Charge transfer with seven strictly correlated electrons on 9 sites of a triangular lattice

A finite lattice model has seven electrons, at most two per site. Along two unit vectors at 60°, the sites are A (0,0), B (1,0), C (7,0), D (5,1), E (4,2), F (5,2), G (6,2), H (4,3), J (5,3):

  A B           C
             D
            E F G
             H J

The softened Coulomb pair energy 120/(r + 1) is rounded to w = 60, 44, 40, 33, 30, 22, 21, 19, 19, 18, 17, 17, 17, 15, 15 at squared distances r² = 1, 3, 4, 7, 9, 19, 21, 27, 28, 31, 36, 37, 39, 49, 52. A pair on one site has w = 120. For 0 ≤ x ≤ 1 the mean occupations are ρ = A 0.1 + x, B 0.1 + x, C 0.9, D 1.5 − x, E 0.8, F x, G 1.5 − x, H 0.6, J 1.5 − x. A plan is a mixture of configurations (lists of occupied sites) with these means, and V(x) is the least mean repulsion of any plan.

The pair energies are
    A   B   C   D   E   F   G   H   J
A 120  60  15  18  19  17  15  17  15
B     120  17  21  22  19  17  19  17
C         120  44  33  40  44  30  33
D             120  60  60  44  44  40
E                 120  60  40  60  44
F                     120  60  60  60
G                         120  44  60
H                             120  60
J                                 120

Lower bounds. For a potential u on the sites, let c be the least of repulsion minus summed u over the 2304 configurations. Averaging over a plan gives V(x) ≥ c + Σ u_i ρ_i(x), a line of slope u_A + u_B + u_F − u_D − u_G − u_J. Each u below is optimal at the stated x, and a configuration that attains c is in brackets.
1. At x = 0, u = (0, 14, 136, 251, 197, 237, 253, 198, 255) has c = 833 − 1344 = −511 (ACDDGHJ) and Σuρ = 1538.7 − 508x, so V ≥ 1027.7 − 508x.
2. At x = 1, u = (61, 70, 0, 58, 65, 87, 51, 57, 56) has c = 717 − 400 = 317 (AABCEFJ) and Σuρ = 346.8 + 53x, so V ≥ 663.8 + 53x.
3. Lines 1 and 2 cross at x ≈ 0.65, where u = (0, 14, 67, 128, 131, 165, 121, 123, 122) has c = 714 − 627 = 87 (ABCDEFJ) and Σuρ = 796.8 − 192x, so V ≥ 883.8 − 192x.
4. Lines 1 and 3 cross at x ≈ 0.46, where u = (0, 14, 67, 171, 119, 159, 179, 117, 174) has c = 716 − 764 = −48 (ABCDFGJ) and Σuρ = 1013.1 − 351x, so V ≥ 965.1 − 351x.
5. Lines 2 and 3 cross at x ≈ 0.90, where u = (0, 14, 59, 120, 123, 149, 113, 115, 114) has c = 714 − 579 = 135 (ABCDEFJ) and Σuρ = 742.4 − 184x, so V ≥ 877.4 − 184x.
6. Lines 1 and 4 cross at x ≈ 0.40, where u = (0, 14, 136, 251, 197, 237, 253, 195, 252) has c = 833 − 1338 = −505 (ACDDGHJ) and Σuρ = 1532.4 − 505x, so V ≥ 1027.4 − 505x.
7. Lines 3 and 4 cross at x ≈ 0.51, where u = (0, 14, 67, 128, 119, 159, 127, 117, 128) has c = 705 − 612 = 93 (ABCDFGH) and Σuρ = 801.6 − 210x, so V ≥ 894.6 − 210x.
8. Lines 2 and 5 cross at x ≈ 0.90, where u = (59, 68, 0, 61, 66, 90, 54, 58, 57) has c = 762 − 449 = 313 (AABDFGH) and Σuρ = 358.3 + 45x, so V ≥ 671.3 + 45x.
9. Lines 4 and 6 cross at x ≈ 0.40, where u = (0, 14, 69, 178, 124, 164, 186, 122, 179) has c = 778 − 857 = −79 (ABDDGHJ) and Σuρ = 1050.4 − 365x, so V ≥ 971.4 − 365x.
10. Lines 2 and 8 cross at x ≈ 0.94, where u = (61, 70, 0, 59, 66, 88, 52, 58, 57) has c = 739 − 426 = 313 (AABDEGJ) and Σuρ = 352.7 + 51x, so V ≥ 665.7 + 51x.

Upper bounds. At both ends, and wherever the highest line changes, a plan attains it:
x = 0: 0.4 CDEGGHJ + 0.3 CDDEGJJ + 0.1 ACDEGJJ + 0.1 BDDGGHJ + 0.1 CDDGHJJ costs 0.4·1032 + 0.3·1087 + 0.1·836 + 0.1·964 + 0.1·1088 = 1027.7.
Lines 1 and 6, x = 0.3/3 = 0.1: 0.3 CDDEGJJ + 0.3 CDEGGHJ + 0.1 ACDEGHJ + 0.1 ACDEGJJ + 0.1 BCDFGHJ + 0.1 BDDGGHJ costs 0.3·1087 + 0.3·1032 + 0.1·779 + 0.1·836 + 0.1·833 + 0.1·964 = 976.9.
Lines 6 and 9, x = 56/140 = 0.4: 0.3 ACDEFGJ + 0.2 ACDEGHJ + 0.2 BCDEGHJ + 0.1 BCDEGJJ + 0.1 BCDFGHJ + 0.1 BDDGGHJ costs 0.3·821 + 0.2·779 + 0.2·793 + 0.1·850 + 0.1·833 + 0.1·964 = 825.4.
Lines 9 and 4, x = 6.3/14 = 0.45: 0.3 ACDEFGJ + 0.25 BCDEGHJ + 0.15 ACDEGHJ + 0.15 BCDFGHJ + 0.05 ABDDGHJ + 0.05 ABDEGGJ + 0.05 BCDEGJJ costs 0.3·821 + 0.25·793 + 0.15·779 + 0.15·833 + 0.05·778 + 0.05·788 + 0.05·850 = 807.15.
Lines 4 and 7, x = 70.5/141 = 0.5: 0.3 BCDEGHJ + 0.2 ACDEFGJ + 0.2 ACDEGHJ + 0.1 ABCDFGJ + 0.1 ABDEFGJ + 0.1 BCDFGHJ costs 0.3·793 + 0.2·821 + 0.2·779 + 0.1·716 + 0.1·768 + 0.1·833 = 789.6.
Lines 7 and 3, x = 10.8/18 = 0.6: 0.3 BCDEGHJ + 0.2 ACDEFGJ + 0.1 ABCDFGH + 0.1 ABCDFHJ + 0.1 ABCEFGJ + 0.1 ABDEFGJ + 0.1 ACDEGHJ costs 0.3·793 + 0.2·821 + 0.1·705 + 0.1·706 + 0.1·707 + 0.1·768 + 0.1·779 = 768.6.
Lines 3 and 5, x = 6.4/8 = 0.8: 0.2 ABCDEFJ + 0.2 ABCEFGH + 0.1 ABCDFGH + 0.1 ABCDFHJ + 0.1 ABCEFGJ + 0.1 ABDEFGJ + 0.1 ACDEGHJ + 0.1 BCDEGHJ costs 0.2·714 + 0.2·708 + 0.1·705 + 0.1·706 + 0.1·707 + 0.1·768 + 0.1·779 + 0.1·793 = 730.2.
Lines 5 and 8, x = 206.1/229 = 0.9: 0.4 ABCEFGH + 0.2 ABCDEFJ + 0.2 ABCDFHJ + 0.1 ABCDEGJ + 0.1 ABDEFGJ costs 0.4·708 + 0.2·714 + 0.2·706 + 0.1·678 + 0.1·768 = 711.8.
Lines 8 and 10, x = 5.6/6 = 14/15: 11/30 ABCEFGH + 0.3 ABCDEFJ + 2/15 ABCDFHJ + 1/15 ABCEFGJ + 1/30 AABDFGH + 1/30 ABBDFGH + 1/30 ABCDEGJ + 1/30 ABDEGHJ costs (11/30)·708 + 0.3·714 + (2/15)·706 + (1/15)·707 + (1/30)·762 + (1/30)·771 + (1/30)·678 + (1/30)·736 = 713.3.
Lines 10 and 2, x = 1.9/2 = 0.95: 0.4 ABCEFGH + 0.3 ABCDEFJ + 0.15 ABCDFHJ + 0.05 AABDEGJ + 0.05 ABBDFGH + 0.05 ABCEFGJ costs 0.4·708 + 0.3·714 + 0.15·706 + 0.05·739 + 0.05·771 + 0.05·707 = 714.15.
x = 1: 0.4 ABCEFGH + 0.3 ABCDEFJ + 0.1 AABDFGH + 0.1 ABBCEFJ + 0.1 ABCDFHJ costs 0.4·708 + 0.3·714 + 0.1·762 + 0.1·726 + 0.1·706 = 716.8.
Mixing neighbouring plans attains it in between, so V is exact throughout. Its greatest sag below its end-to-end chord is 82.65, and relative to that the largest gap was 74% with 2 lines, 11% with 3, 1.9% with 4 to 6, 0.77% with 7 or 8 and 0.030% with 9.

At a kink two potentials are optimal, so their difference stops a combination of counts n from fluctuating:
x | slope | in every optimal plan
0.1 | −508 → −505 | n(HJ) = 2
0.4 | −505 → −365 | 73n(AB) + 6n(CG) = 85
0.45 | −365 → −351 | 5n(AB) + 3n(C) − 2n(DG) = 4, and also n(ABC) = 2
0.5 | −351 → −210 | 52n(G) + 46n(J) + 43n(D) = 141, and also n(D) = 1
0.6 | −210 → −192 | 2n(E) + n(FH) − n(GJ) = 1, and also n(EFH) = 2
0.8 | −192 → −184 | n(AB) − n(F) = 1
0.9 | −184 → 45 | 118n(A) + 113n(B) + 2n(EHJ) = 235, and also n(A) = 1
14/15 | 45 → 51 | n(AB) − n(DFG) = 0
0.95 | 51 → 53 | n(ABC) = 3
For any bias b between −184 and 45, V(x) − bx is least at x = 0.9.